A strict-correlation bound on the ground state of four electrons hopping on 10 sites in a row

A finite lattice model has four spin-polarized electrons, at most one per site. The sites are at A 0, B 1, C 2, D 3, E 4, F 5, G 6, H 7, J 8, K 9. The gate-screened pair energy 120(1/r − 1/√(r² + 4)) is rounded to w = 66, 18, 7, 3, 2, 1, 1, 0, 0 at distances r = 1, 2, 3, 4, 5, 6, 7, 8, 9. A uniform field, adding 13 per unit of the first coordinate, gives the rounded site energies v = A 0, B 13, C 26, D 39, E 52, F 65, G 78, H 91, J 104, K 117. With n_i counting the particles on site i, the Hamiltonian is Ĥ = T + Σ v_i n_i + W, where W is the total repulsion and T hops with amplitude −t = −10 along the bonds AB, BC, CD, DE, EF, FG, GH, HJ, JK. E₀ is its lowest eigenvalue.

Bounds are rounded outwards (lower ones down, upper ones up). Gaps come from the printed numbers.

The pair energies are
   B  C  D  E  F  G  H  J  K
A 66 18  7  3  2  1  1  0  0
B    66 18  7  3  2  1  1  0
C       66 18  7  3  2  1  1
D          66 18  7  3  2  1
E             66 18  7  3  2
F                66 18  7  3
G                   66 18  7
H                      66 18
J                         66

Upper bounds. Without hopping, the best configuration (list of occupied sites) is ACEG, with repulsion 18 + 3 + 1 + 18 + 3 + 18 = 61 and site energy 156, so E₀ ≤ 217. A trial vector from diagonalizing 210 states gives E₀ ≤ 189.50, with ⟨n⟩ = A 0.98, B 0.14, C 0.83, D 0.12, E 0.71, F 0.21, G 0.25, H 0.49, J 0.23, K 0.03 (rounding makes them total 3.99). Gaps are relative to the 27.50 that hopping gains.

Lower bounds. For any potential u, Ĥ = (T + Σ (v_i + u_i) n_i) + (W − Σ u_i n_i). The first part describes free fermions, and is at least the sum of its lowest filled levels, which are rounded down here. The second is classical, and is at least its minimum over the 210 configurations.
1. Take u = 0. The filled levels sum to −6.28 + 11.73 + 25.85 + 38.99 = 70.29. The classical minimum is 23, at ADGK. So E₀ ≥ 93.29 (gap 350%).
2. Take u = −v, which leaves bare hopping. The filled levels sum to −19.19 − 16.83 − 13.10 − 8.31 = −57.43. The classical minimum is 61 + 156 = 217, at ACEG. So E₀ ≥ 159.57 (gap 109%).
3. Take the mean field of the trial occupations, Σ_{j≠i} w_ij ⟨n_j⟩, rounded and shifted: u = (0, 100, 23, 91, 21, 56, 40, 16, 16, 1). The filled levels sum to −0.90 + 46.29 + 69.43 + 96.27 = 211.09. The classical minimum is 49 − 263 = −214, at BDFJ. So E₀ ≥ −2.91 (gap 700%).
4. Maximize over u, which is Kohn–Sham theory with the strictly correlated functional, and round: u = (71, 84, 62, 63, 45, 40, 27, 15, 6, 0). The filled levels sum to 66.91 + 78.62 + 85.86 + 91.57 = 322.96. The classical minimum is 114 − 258 = −144, at ABDF (tied with ABDG, ACEG, ACEH, ACFJ, ADFJ, BDFJ and BDFK). So E₀ ≥ 178.96 (gap 38%).

Before u is rounded, mixtures of the free ground states and of the classical minima share one density, A 0.93, B 0.26, C 0.72, D 0.28, E 0.60, F 0.27, G 0.34, H 0.39, J 0.18, K 0.03 (uncertified). The determinant of the filled levels is itself a trial state, with energy at most 197.1. The gap of 10.54 has two sources: the trial vector lies 4.21 above step 4's sum of levels and 6.33 above its classical minimum. Eight of the vector's likeliest configurations are
configuration | repulsion W | Σu | W − Σu above its minimum | probability
ACEH | 18 + 3 + 1 + 18 + 2 + 7 = 49 | 193 | 0 | 0.297
ACEG | 18 + 3 + 1 + 18 + 3 + 18 = 61 | 205 | 0 | 0.170
ACEJ | 18 + 3 + 0 + 18 + 1 + 3 = 43 | 184 | 3 | 0.117
ACFH | 18 + 2 + 1 + 7 + 2 + 18 = 48 | 188 | 4 | 0.083
ACFJ | 18 + 2 + 0 + 7 + 1 + 7 = 35 | 179 | 0 | 0.060
ABEH | 66 + 3 + 1 + 7 + 1 + 7 = 85 | 215 | 14 | 0.038
ABEG | 66 + 3 + 1 + 7 + 2 + 18 = 97 | 227 | 14 | 0.024
ACDH | 18 + 7 + 1 + 66 + 2 + 3 = 97 | 211 | 30 | 0.019

Changing the hopping, with u optimized anew and each gap relative to that hopping's gain:
t | E₀ ≥, with u = 0 | E₀ ≥, best u | E₀ ≤ | gap
1 | 100.9 | 215.53 | 216.19 | 81%
5 | 99.0 | 201.26 | 207.30 | 62%
10 | 93.2 | 178.96 | 189.50 | 38%
15 | 83.7 | 154.81 | 168.11 | 27%
50 | −60.7 | −31.03 | −9.54 | 9.5%
100 | −332.4 | −310.53 | −285.90 | 4.9%